Quantum bond vibrations in dodecahexaene, C₁₂H₁₄

In a Su–Schrieffer–Heeger model without Coulomb terms, 12 π electrons in all, each of spin ½, move on 12 carbon atoms, bonded along 1–2–3–4–5–6–7–8–9–10–11–12. The one-electron matrix h has −t on each of the 11 bonds, and each t is the coordinate of its own untruncated oscillator, with the potential (t − 1)²/κ and the quantum ω. In units of an unstrained bond's hopping, κ = 0.4 and ω = 0.1. Enclose the ground energy E, counted from the free oscillators' zero-point energy.

Bounds are rounded outwards (lower ones down, upper ones up), and both terms of a bond's energy are rounded so as to lower it. The tables' gaps come from the printed numbers.

At t = 1, det(x + h) = (x⁶ − x⁵ − 5x⁴ + 4x³ + 6x² − 3x − 1)(x⁶ + x⁵ − 5x⁴ − 4x³ + 6x² + 3x − 1). The occupied Hückel levels are −1.942, −1.771, −1.497, −1.136, −0.709, −0.241, which give −14.592. A Lewis structure that doubles 1–2, 3–4, 5–6, 7–8, 9–10, 11–12, at t = 1.4, gives E ≤ −6·2.4 = −14.4.

At any geometry the electrons' energy is at least −tr|X|, with X = h − μ, and tr|X| ≤ tr(A + XA⁻¹X)/2 for every matrix A > 0. That is quadratic in the t's, so H lies above a set of softened harmonic oscillators. For μ = 0 and a diagonal A, each atom adds −A/2. A bond gains −ct², with c the mean of 1/A on its two atoms, and its ground energy is −c/(1 − κc) + (ω/2)(√(1 − κc) − 1).
A = 1.8, as in McClelland's bound, gives E ≥ −12·0.9 − 11(0.7143 + 0.006) = −18.7233. Better, take A = 1.4 on the two atoms with one bond and 1.8 on the ten atoms with two bonds:
two bonds of type 1–2: c = 40/63, 1 − κc = 47/63, energy −0.8511 − 0.0069
nine bonds of type 2–2: c = 5/9, 1 − κc = 7/9, energy −0.7143 − 0.006
So E ≥ −(2·1.4 + 10·1.8)/2 − 2·0.858 − 9·0.7203 = −18.5987.

From above, relaxing the bonds to t = 1 + κp, with p the bond order, moves the levels to −2.44, −2.23, −1.89, −1.46, −0.94, −0.39, at an elastic cost of 2.061. From the unrounded levels, that determinant gives E ≤ −16.625, and mixing in states with one phonon and one electron–hole pair gives E ≤ −16.647 (20 ms). The unrounded levels' HOMO–LUMO gap goes from 0.482 to 0.770. The tables give upper minus lower bound relative to the upper bound's gain over Hückel, here 2.055. The choice A = |X|, with μ at the Fermi level, makes the inequality exact at one geometry. At the relaxed one its diagonal is 1.21, 1.73, 1.56, 1.63, 1.60, 1.61, 1.61, 1.60, 1.63, 1.56, 1.73, 1.21. The first two rows are worked above, and each later bound is a separate certificate with a full matrix A.
A | E ≥ | gap
a number | −18.7233 | 101%
by number of bonds | −18.5987 | 95%
|X| with every t ≈ 1.26 | −16.846 | 9.7%
|X| at the relaxed geometry | −16.743 | 4.7%
optimized (8 ms) | −16.741 | 4.6%

At the relaxed geometry the comparison potential touches the true one and is convex, so for classical nuclei that geometry is the global minimum (to 10⁻⁶ in energy). The optimized A leaves frequencies of 0.69, 0.70, 0.72, 0.73, 0.75, 0.79, 0.84, 0.86, 0.88, 0.89, 0.89 times ω. Against the determinant it loses 0.116, 1.7% of that in the potential's minimum and 98.3% in zero-point energy, while the phonon admixture gains 0.022. Uncertified:
bonds | Hückel p | relaxed t | mean t in the lower bound
1–2, 11–12 | 0.86 | 1.36 | 1.35
2–3, 10–11 | 0.50 | 1.18 | 1.18
3–4, 9–10 | 0.74 | 1.32 | 1.31
4–5, 8–9 | 0.55 | 1.20 | 1.20
5–6, 7–8 | 0.72 | 1.31 | 1.30
6–7 | 0.56 | 1.20 | 1.21

one change | range of relaxed t | E ≥, relaxed A | E ≥, optimized A | E ≤ | gap
ω = 0.03 | as above | −16.661 | −16.661 | −16.632 | 1.4%
ω = 0.3 | as above | −16.976 | −16.960 | −16.685 | 13%
ω = 0.5 | as above | −17.210 | −17.168 | −16.717 | 21%
ω = 1 | as above | −17.794 | −17.652 | −16.780 | 40%
κ = 0.1 | 1.05 to 1.09 | −15.130 | −15.130 | −15.102 | 5.5%
κ = 0.2 | 1.09 to 1.17 | −15.668 | −15.667 | −15.614 | 5.2%
κ = 0.3 | 1.14 to 1.26 | −16.205 | −16.203 | −16.129 | 4.8%
κ = 1.2 | 1.41 to 2.13 | −21.103 | −21.101 | −20.908 | 3.1%
κ = 1.5 | 1.46 to 2.43 | −22.775 | −22.773 | −22.559 | 2.7%